Lowest level of an undecomino with free and attractive walls

· · A ·
B C D E
F G H ·
I J K ·

In the union of these 11 unit squares, a particle has the energy ∫|∇ψ|² + ∮αψ², so that ∂ψ/∂n + αψ = 0 on the boundary. Here α = −2 along the top of E; and α = 0 (free, or Neumann) on every other wall. Bound the lowest eigenvalue λ, in the continuum. Also bound s = ∫ψ² over the wall with α = −2, for the normalized ground state.

Bounds are rounded outwards (lower ones down, upper ones up). Gaps and the bounds on s come from the printed numbers.

A constant ψ gives λ ≤ (−2×1)/11 = −2/11. Along a straight run of squares, the energy per unit probability is at least the lowest level of an interval with the same length and end coefficients.

direction | runs | length | α at the ends | level ≥
along x | A | 1 | 0, 0 | 0
along x | BCDE | 4 | 0, 0 | 0
along x | FGH, IJK | 3 | 0, 0 | 0
along y | ADHK | 4 | 0, 0 | 0
along y | BFI, CGJ | 3 | 0, 0 | 0
along y | E | 1 | −2, 0 | −4.266

No square's two runs are cheaper than E's, so slicing gives λ ≥ −4.266.

From above, try a piecewise bilinear ψ with these corner values:

 ·  ·  2  1  ·
 0  0  1  6 20
 0  0  1  3  4
 0  0  0  0  ·
 0  0  0  0  ·

Summed over A to K, ∫|∇ψ|² = (84 + 0 + 6 + 96 + 1048 + 0 + 4 + 34 + 0 + 0 + 0)/6 = 212 and ∫ψ² = (258 + 0 + 12 + 318 + 2932 + 0 + 4 + 52 + 0 + 0 + 0)/36 = 298/3. The integral of ψ² is 556/3 where α = −2. So λ ≤ −238/149 ≤ −1.597.

Hersch's method gives each shared edge its own number p, and adds p∫ψ² over that edge to the energy on one side and −p∫ψ² on the other, which changes nothing in total. Each square then separates into intervals with these Robin coefficients at their ends (α at walls), and λ is at least the lowest square's level. The table gives each interval's two coefficients and its ground state, with rounded constants and coordinates measured within the square, and adds up the exact levels, each rounded down.

square | x ends: ground state | y ends: ground state | level ≥
A | (0, 0): 1 | (−1.6, 0): cosh(1.71(1−y)) | −2.920
B | (0, −1.7): cosh(1.80x) | (0.3, 0): cos(0.522(1−y)) | −3.227 + 0.272 = −2.955
C | (1.7, −1.7): exp(1.7x) | (0, 0): 1 | −2.890
D | (1.7, −2.3): cosh(2.31x + 0.94) | (2, 1.6): cos(1.65y − 0.88) | −5.322 + 2.724 = −2.598
E | (2.3, 0): cos(1.12(1−x)) | (0, −2): cosh(2.07y) | 1.250 − 4.266 = −3.016
F | (0, −1.6): cosh(1.71x) | (0.4, −0.3): sinh(0.139y + 0.36) | −2.920 − 0.020 = −2.940
G | (1.6, −2): cosh(2.01x + 1.1) | (1.6, 0): cos(1.01(1−y)) | −4.033 + 1.016 = −3.017
H | (2, 0): cos(1.08(1−x)) | (1.7, −2): cosh(2.01y + 1.2) | 1.159 − 4.024 = −2.865
I | (0, −1.4): cosh(1.54x) | (0, −0.4): cosh(0.678y) | −2.360 − 0.460 = −2.820
J | (1.4, −0.5): sin(0.392x + 0.27) | (0, −1.6): cosh(1.71y) | 0.153 − 2.920 = −2.767
K | (0.5, 0): cos(0.653(1−x)) | (0, −1.7): cosh(1.80y) | 0.426 − 3.227 = −2.801

Hence λ ≥ −3.017, set by G. Subdividing tightens this. Each row below uses the optimal p on its grid for the lower bound, and Rayleigh–Ritz with piecewise biquadratic functions for the upper one. Graded parts grow as 1:3:5:… from both ends.

parts per side | numbers p | functions | lower | upper | gap/(−upper) | time
1 | 14 | 61 | −2.990 | −2.702 | 11% | 9 ms
2 equal | 72 | 209 | −2.928 | −2.790 | 4.9% | 20 ms
4 graded | 320 | 769 | −2.857 | −2.821 | 1.3% | 40 ms
8 graded | 1344 | 2945 | −2.8363 | −2.8270 | 0.33% | 0.1 s
16 graded | 5504 | 11521 | −2.8303 | −2.8278 | 0.088% | 0.6 s

If α = −2 is changed to β, the old ground state shows that the new level is at most −2.8278 + (β + 2)s.

β | lower | upper | hence
−3 | −7.3833 | −7.3773 | s ≤ 4.56
−2.2 | −3.5607 | −3.5560 | s ≤ 3.67
−1.8 | −2.1924 | −2.1885 | s ≥ 3.17
−1 | −0.4870 | −0.4855 | s ≥ 2.34

The best biquadratic trial state has s = 3.42.